Closed-form bounds for a 16-site piece of the square lattice in the Hubbard model

The sites, with one orbital each, lie on a square grid:

 1   2   3   4
 5   6   7   8   9
    10  11  12  13  14
                15  16

The 22 nearest-neighbour bonds are 1–2–3–4, 5–6–7–8–9, 10–11–12–13–14, 15–16, 1–5, 2–6, 3–7, 4–8, 6–10, 7–11, 8–12, 9–13, 13–15 and 14–16. The Hamiltonian is H = −t Σ hᵢⱼ + U Σ nᵢ↑nᵢ↓, where hᵢⱼ = Σσ (c†ᵢσ cⱼσ + h.c.) hops along a bond. Here t = 1 and U = 3, so energies are in units of t.

We bracket E₀, the lowest energy of this finite lattice model with 16 electrons, from the bond graph and its spectrum. Working figures are rounded, while bounds come from interval arithmetic.

Bounds are rounded outwards (lower ones down, upper ones up), and working figures to the nearest. Gaps and percentages come from the printed bounds.

The graph is bipartite, with the nine sites 2, 4, 5, 7, 9, 10, 12, 14 and 15 on one sublattice and seven on the other, so by Lieb's theorem the ground state has spin 1. Its adjacency matrix A has two zero eigenvalues, and the others are ±x, where y = x² solves y⁷ − 22y⁶ + 173y⁵ − 610y⁴ + 989y³ − 658y² + 125y − 6 = 0. So x = 3.0571, 2.4095, 1.8201, 1.4742, 1.0479, 0.4368 and 0.2708. Dropping the repulsion gives E₀ ≥ −2Σx ≥ −21.033.

At half filling the repulsion equals 1.5Σ(nᵢ − 1)². Give each site all of its repulsion and half of each hop. Its d neighbours act as one orbital with hopping √d/2, so that star's lowest energy is 0.75 − √(0.5625 + d). With eight of degree 2, four of degree 3 and four of degree 4, E₀ ≥ −8×0.8508 − 4×1.1375 − 4×1.3861 = −16.9008.

Langer and Mattis's bound splits H − 12 by spin, into two copies of Tσ + 0.75Σsᵢ(nᵢσ − ½), where Tσ is one spin's hopping and sᵢ = 2nᵢ,−σ − 1 = ±1 is conserved. With s the diagonal matrix of those signs, each is at least −½tr√(A² + 0.5625 − 0.75(As + sA)). Changing sign on one sublattice reverses only the last term, so by concavity it can be dropped:
E₀ ≥ 12 − tr√(A² + 0.5625) ≈ 12 − 2(3.1478 + 2.5235 + 1.9686 + 1.6540 + 1.2886 + 0.8679 + 0.7974) − 2×0.75 = −13.9956, and the certified bound is E₀ ≥ −13.996.

For upper bounds, let the two spins fill the negative levels of −A with opposite staggered potentials ±Δ. At Δ = 1, with ω = √(x² + Δ²), each eigenvalue ±x contributes −x²/ω to the hopping energy and Δ/ω to the total staggered moment.

x | eigenvalues | ω | x²/ω | Δ/ω
3.0571 | 2 | 3.216 | 2.906 | 0.311
2.4095 | 2 | 2.609 | 2.225 | 0.383
1.8201 | 2 | 2.077 | 1.595 | 0.481
1.4742 | 2 | 1.781 | 1.220 | 0.561
1.0479 | 2 | 1.448 | 0.758 | 0.691
0.4368 | 2 | 1.091 | 0.175 | 0.917
0.2708 | 2 | 1.036 | 0.071 | 0.965
0.0000 | 2 | 1.000 | 0.000 | 1.000

The hopping energy is −17.900, and the moment per site is m = 0.6636. Each site's double occupancy is (1 − mᵢ²)/4, and uneven moments only lower the total, so this spin-density wave's repulsion is at most 12(1 − m²) ≈ 6.716, and E₀ ≤ −11.184. A self-consistent unrestricted determinant reaches −11.233, with |n↑ − n↓| = 0.75 (14, 15), 0.73 (9), 0.72 (4, 10), 0.71 (5), 0.70 (1, 16), 0.64 (12), 0.63 (2), 0.62 (7), 0.59 (3, 11), 0.57 (6), 0.55 (8) and 0.54 (13) on the sites in brackets.

A product of singlets puts the two-electron ground state on 1–5, 3–7, 6–10, 8–9, 11–12, 13–15 and 14–16 (1.5 − √6.25 = −1.0000 each), and leaves one electron on each of sites 2 and 4. The other 15 bonds average to zero, so E₀ ≤ −7.000.

With the unrestricted determinant, −13.996 ≤ E₀ ≤ −11.233, a gap of 25% of that state's binding energy from separate sites. Redoing the closed-form constructions at other U gives:

U | E₀ ≥ | ≤ spin-density wave | ≤ product of singlets | gap to the best of these
0.5 | −19.419 | −19.075 | −12.358 | 1.8%
1 | −18.043 | −17.164 | −10.930 | 5.1%
2 | −15.793 | −13.792 | −8.652 | 15%
4 | −12.519 | −9.244 | −5.798 | 35%
8 | −8.594 | −5.224 | −3.304 | 65%
16 | −5.060 | −2.713 | −1.723 | 87%